How much frustration a ferromagnet on a four-coordinated tetragonal net survives, J = (−1, J₂, −1)

Spins 1/2 sit on an infinite four-coordinated tetragonal net. Its 3D cell has eight sites (A1 to A8), and A7(1,0,1) is A7 shifted by (1,0,1) cells. Each cell's 16 bonds form three symmetry classes:
class 1, J₁ = −1: A1–A2, A3–A7(1,0,1), A4–A5, A6–A8(0,−1,−1) (making dimers)
class 2, J₂ > 0: A1–A4(1,0,0), A2–A5(1,1,0), A3–A8(0,−1,0), A6–A7 (making dimers)
class 3, J₃ = −1: A1–A3, A1–A8, A2–A6(0,1,0), A2–A7, A3–A4, A4–A8, A5–A6, A5–A7(0,−1,0) (making squares)
H = Σ J Sᵢ·Sⱼ counts each bond once, with ħ = 1. Bound J₂*, the largest J₂ at which the fully polarized state is a ground state.

Bounds are rounded outwards (lower ones down, upper ones up). Gaps come from the printed bounds.

Let p₁, p₂, p₃ average the singlet projector Π = 1/4 − S·S by class. A cell's energy exceeds the polarized state's by 4p₁ − 4J₂p₂ + 8p₃. Three spins obey aΠ₁₂ + bΠ₂₃ ≥ Π₁₃/(1/a + 1/b) for a, b > 0, like conductances in series. The path A1–A3–A7(1,0,1)–A5(1,1,1)–A6(1,1,1)–A8(1,0,0)–A4(1,0,0) spans a class-2 bond. Sharing each ferromagnetic coupling among that path's symmetry copies gives 1/2 to each of its two class-1 bonds and 1/2 to each of its four class-3 bonds. So J₂* ≥ 1/(2 × 2 + 4 × 2) = 1/12.

To test magnons of long wavelength, tilt the spins by small angles proportional to u = 0, 0, 2, 1, 1, 2, −1, −1 on A1, A2, A3, A4, A5, A6, A7, A8, growing by 12, 0 and −6 per cell along the axes. A bond's Π is then proportional to (Δu)², and by class Σ(Δu)² is 2 × 3² = 18, 2 × 3² + 2 × 13² = 356 and 4 × 1² + 4 × 2² = 20. So J₂* ≤ (18 + 20)/356 = 19/178 < 0.107.

This optimized state lies below the polarized one for J₂ over its entry, by interval arithmetic.
state | J₂* ≤
one magnon, with Bloch phases (1°, 1°, −1°) per cell | 0.106
A search for compact bound states of two, three or four magnons found none that beats one magnon.

Spread the coefficients of 4p₁ − 4J₂p₂ + 8p₃ over a cluster to make an operator W, perhaps with added terms whose weights cancel over equivalent places. If W ≥ 0, then summing its symmetry copies shows that no state lies below the polarized one, so J₂* ≥ J₂. Here is one of 19 clusters tried with tuned weights, the best trade-off of bound and simplicity in its size range:
I, a 7-site ring with one of its 13 neighbours: A1, A2, A7, A6, A5, A4, A3, A8
The table has the best J₂ at which a search by Newton's method certified each, to 0.001, with the number of free weights in brackets.
cluster | sites | equal weights | tuned weights | added pair terms | added four-site terms | gap relative to 0.106 | seconds
I | 8 | 0.076 | 0.083 (2) | 0.104 (4) | 0.105 (5) | 0.94% | 0.6

At J₂ = 0.083, number the sites of I from 1 to 8 and share out these weights evenly:
Π, class 1, total 4: 4 over 1–2, 5–6
Π, class 2, total −0.332: −0.332 over 3–4
Π, class 3, total 8: 2 over 1–7, 6–8; 2 over 1–8, 6–7; 4 over 2–3, 4–5
Interval Cholesky factorization proves W ≥ 0.00085 outside the polarized multiplet, where it vanishes, so J₂* ≥ 0.083.

The best lower bound is the table's entry for I with added four-site terms, whose certificate isn't printed. So 0.105 ≤ J₂* ≤ 0.106. The two sides are only 0.001 apart.